Effective mass along ∇y from the ground state's density, in a base-centred orthorhombic lattice with space group Ccce

In the infinite continuum, H = −∇² + (∇²√ρ)/√ρ has ground state √ρ, where

ρ = 1 − 0.6 C₁ − 0.8 C₂
C₁ = cos x sin y sin z
C₂ = sin x cos y sin 2z

The coordinates are the phases of the reciprocal basis vectors, in which ∇² = ∂x² + 1.5∂y² + 2∂z². For small k along ∇y the lowest band is φ|k|². Bound φ = m/m*, which is also a mean-field condensate's superfluid fraction at this density.

Bounds are rounded outwards (lower ones down, upper ones up). Percentages come from the printed numbers.

For periodic u, the state √ρ exp(iκ(y + u)) has energy κ²J, where J = ⟨ρ|∇(y + u)|²⟩ is a mean over the cell. The best u is exact to order κ², so φ = min J/1.5. Subdividing the cell proves 0.19 ≤ ρ ≤ 1.81, so φ ≥ 0.19. By Cauchy–Schwarz, any conserved current also gives a lower bound. A uniform one gives φ ≥ 1/⟨1/ρ⟩ ≥ 0.84, and straight streamlines (Leggett) the mean of each line's harmonic mean, φ ≥ 0.85. At fixed y, ρ averages to 1, so no u(y) improves on φ ≤ 1.

Any u has a residual r = ∇·ρ∇(y + u), and correcting it would lower J by exactly ⟨r (−∇·ρ∇)⁻¹ r⟩. Replacing ρ there by its extremes puts the minimum between J − R/0.19 and J − R/1.81, where R = ⟨r (−∇²)⁻¹ r⟩. These twelve waves are needed, with −∇²f = tf:

wave | t | mean square
f₁ = cos x cos y sin z | 4.5 | 1/8
f₂ = sin x sin y sin 2z | 10.5 | 1/8
f₃ = sin 2x cos z | 6 | 1/4
f₄ = sin 2y | 6 | 1/2
f₅ = cos 2x sin 2y | 10 | 1/4
f₆ = sin 2x cos 2y cos z | 12 | 1/8
f₇ = sin 2y cos 2z | 14 | 1/4
f₈ = cos 2x sin 2y cos 2z | 18 | 1/8
f₉ = sin 2x cos 3z | 22 | 1/4
f₁₀ = sin 2x cos 2y cos 3z | 28 | 1/8
f₁₁ = sin 2y cos 4z | 38 | 1/4
f₁₂ = cos 2x sin 2y cos 4z | 42 | 1/8

∇y·∇C₁ = 1.5 f₁ and ∇y·∇C₂ = −1.5 f₂. So u = 0 has r = −0.9 f₁ + 1.2 f₂ and R = 0.9²×(1/8)/4.5 + 1.2²×(1/8)/10.5 ≈ 0.03964, giving 0.860 ≤ φ ≤ 0.986. Next vary u in f₁ and f₂.

−∇·(C₁∇f₁) = (3/8) f₄ + (5/8) f₅ − (7/8) f₇ − (9/8) f₈
−∇·(C₂∇f₁) = (3/8) f₆ − f₉ − (11/8) f₁₀
−∇·(C₁∇f₂) = (3/4) f₃ − (9/8) f₆ − (7/4) f₉ + (17/8) f₁₀
−∇·(C₂∇f₂) = (3/8) f₄ − (5/8) f₅ − (19/8) f₁₁ + (21/8) f₁₂

With coefficients c₁ and c₂, J = 1.5 + 0.225 c₁ − 0.3 c₂ + 0.5625 c₁² + 1.3125 c₂². Near its minimum, u = −0.2 f₁ + 0.11 f₂ has J ≈ 1.46038 and
r = 0.045 f₂ + 0.0495 f₃ − 0.012 f₄ − 0.13 f₅ − 0.13425 f₆ + 0.105 f₇ + 0.135 f₈ + 0.0445 f₉ + 0.36025 f₁₀ − 0.209 f₁₁ + 0.231 f₁₂.
Then R ≈ 0.00212 (its largest parts being 27% from f₁₀, 20% from f₅ and 14% from f₁₁), so 0.9661 ≤ φ ≤ 0.9729. The best u has the symmetry of ∇y·∇ρ, and all such waves up to a cutoff give:

symmetrized waves in u | J/1.5 ≤ | φ ≥ | φ ≤ | width/(1 − φ) | time
5 with t ≤ 10.5 | 0.9732 | 0.9672 | 0.9726 | 19% | 6 ms
11 with t ≤ 18 | 0.9729 | 0.9686 | 0.9724 | 14% | 1 ms
25 with t ≤ 30 | 0.9724 | 0.9702 | 0.9722 | 7.1% | 1 ms
58 with t ≤ 54 | 0.97194 | 0.97162 | 0.97191 | 1.0% | 2 ms
128 with t ≤ 90 | 0.971869 | 0.971824 | 0.971864 | 0.14% | 8 ms
282 with t ≤ 154 | 0.9718583 | 0.9718516 | 0.9718576 | 0.021% | 15 ms
494 with t ≤ 220.5 | 0.9718569 | 0.9718554 | 0.9718567 | 0.0046% | 33 ms

So 1.0289582 ≤ m*/m ≤ 1.0289597. Second order in ρ − 1 gives 1 − 0.03964/1.5, which is provably too high, by about 6.1% of 1 − φ. Along ∇x, φ lies in [0.9812, 0.9813], so that direction is lighter. Along ∇z, φ lies in [0.9108, 0.9109], so that direction is heavier.

Changing the modulation gives:

ρ | second order | certified φ
1 − 0.3 C₁ − 0.4 C₂ | 0.9934 | [0.9932, 0.9933]
1 − 0.8 C₂ | 0.9886 | [0.9880, 0.9881]
1 − 0.6 C₁ | 0.9850 | [0.9845, 0.9846]